The best order of 6 unequal inverse-square repellers in a linear harmonic trap

6 classical particles move on the x axis: 4 of kind A (charge q = 1, trap energy 0.5x² + 0.1x), 1 of kind B (charge q = 3, trap energy 1.5x² + 0.3x) and 1 of kind C (charge q = 4, trap energy 2x² − 2x). A pair at distance r adds qq′/r². Find the order in the ground state, and enclose its energy E₀.

Bounds, including the cost of other orders, are rounded outwards (lower ones down, upper ones up), and the closest rival's energy down and its slack up. Percentages come from the printed bounds.

In a fixed order each pair energy is convex in x′ − x, so it lies above its tangent at trial positions, a constant force 2qq′/r³. The particles then decouple. With G the net force on one from the others and the linear term, minimizing kx²/2 − Gx, where k = q, gives E ≥ E_trial − Σ (kx − G)²/(2k) for that whole order. Take AABACA at −3.013, −2.037, −0.863, 0.232, 1.456, 2.885. For each later particle, a row gives the distance, the pair energy and the force on that particle.
A₁ | 0.976, 1.04979, 2.1512 | 2.15, 0.649, 0.60372 | 3.245, 0.09497, 0.05853 | 4.469, 0.20028, 0.08963 | 5.898, 0.02875, 0.00975
A₂ | 1.174, 2.17663, 3.70806 | 2.269, 0.19424, 0.17121 | 3.493, 0.32784, 0.18771 | 4.922, 0.04128, 0.01677
B₃ | 1.095, 2.50203, 4.56992 | 2.319, 2.23141, 1.92446 | 3.748, 0.21356, 0.11396
A₄ | 1.224, 2.66991, 4.3626 | 2.653, 0.14208, 0.10711
C₅ | 1.429, 1.95882, 2.74153
particle | G | kx | slack
A₁ | −3.01283 | −3.013 | 1.4×10⁻⁸
A₂ | −2.03255 | −2.037 | 9.9×10⁻⁶
B₃ | −2.59656 | −2.589 | 9.5×10⁻⁶
A₄ | 0.22995 | 0.232 | 2.1×10⁻⁶
C₅ | 5.82287 | 5.824 | 1.6×10⁻⁷
A₆ | 2.88912 | 2.885 | 8.5×10⁻⁶
The rows' pair energies sum to 2.02279 + 2.73999 + 4.947 + 2.81199 + 1.95882, and the trap adds 12.79512. The minimum for AABACA is therefore in [27.27567, 27.27571].

trial for AABACA | lower | upper | gap/E₀
equal spacing 1.2 from −3.2, matched to the equilibrium | 22.3 | 27.8 | 20%
equilibrium rounded to 0.1 | 26.1 | 27.4 | 4.8%
equilibrium rounded to 0.01 | 27.258 | 27.277 | 0.070%
equilibrium rounded to 0.001 | 27.275676 | 27.275707 | 0.00011%

The closest rival, AAABCA, taken at −3.1, −2.15, −1.31, −0.21, 1.41, 2.85, has the unbalanced forces −0.0267, −0.0067, −0.0001, 0.0538, −0.0121, −0.0081, so it can't go below its energy less its slack, 27.2977 − 0.0010 = 27.2967. Certifying all 30 orders at their equilibria, in interval arithmetic, took 0.05 s. The table has the lowest 14 and the highest two.
rank | order | spacings | E, at least
1 | AABACA | 0.98, 1.17, 1.10, 1.22, 1.43 | 27.275703
2 | AAABCA | 0.95, 0.84, 1.10, 1.62, 1.44 | 27.2976
3 | AAABAC | 0.95, 0.83, 1.08, 1.09, 1.26 | 27.401
4 | AABAAC | 0.97, 1.16, 1.05, 0.78, 1.22 | 27.674
5 | AAAABC | 0.93, 0.81, 0.77, 1.05, 1.66 | 27.805
6 | AABCAA | 0.99, 1.19, 1.61, 1.24, 0.96 | 27.912
7 | ABAACA | 1.34, 1.07, 0.78, 1.19, 1.42 | 27.994
8 | ABACAA | 1.36, 1.12, 1.21, 1.24, 0.96 | 28.33
9 | ABAAAC | 1.33, 1.05, 0.74, 0.76, 1.20 | 28.52
10 | BAAACA | 1.09, 0.76, 0.75, 1.17, 1.42 | 29.40
11 | ABCAAA | 1.38, 1.63, 1.15, 0.82, 0.93 | 29.60
12 | BAACAA | 1.12, 0.79, 1.18, 1.23, 0.95 | 29.61
13 | BAAAAC | 1.08, 0.74, 0.72, 0.75, 1.19 | 30.00
14 | AAACBA | 0.96, 0.86, 1.23, 1.51, 1.33 | 30.22
29 | CAAABA | 1.08, 0.70, 0.70, 1.00, 1.29 | 37.83
30 | CAAAAB | 1.07, 0.69, 0.68, 0.71, 1.03 | 39.51
The first equilibrium's energy is at most 27.275704. So 27.275703 ≤ E₀ ≤ 27.275704, and the ground state is AABACA. Any other order costs at least 0.021 more, about 0.077% of E₀.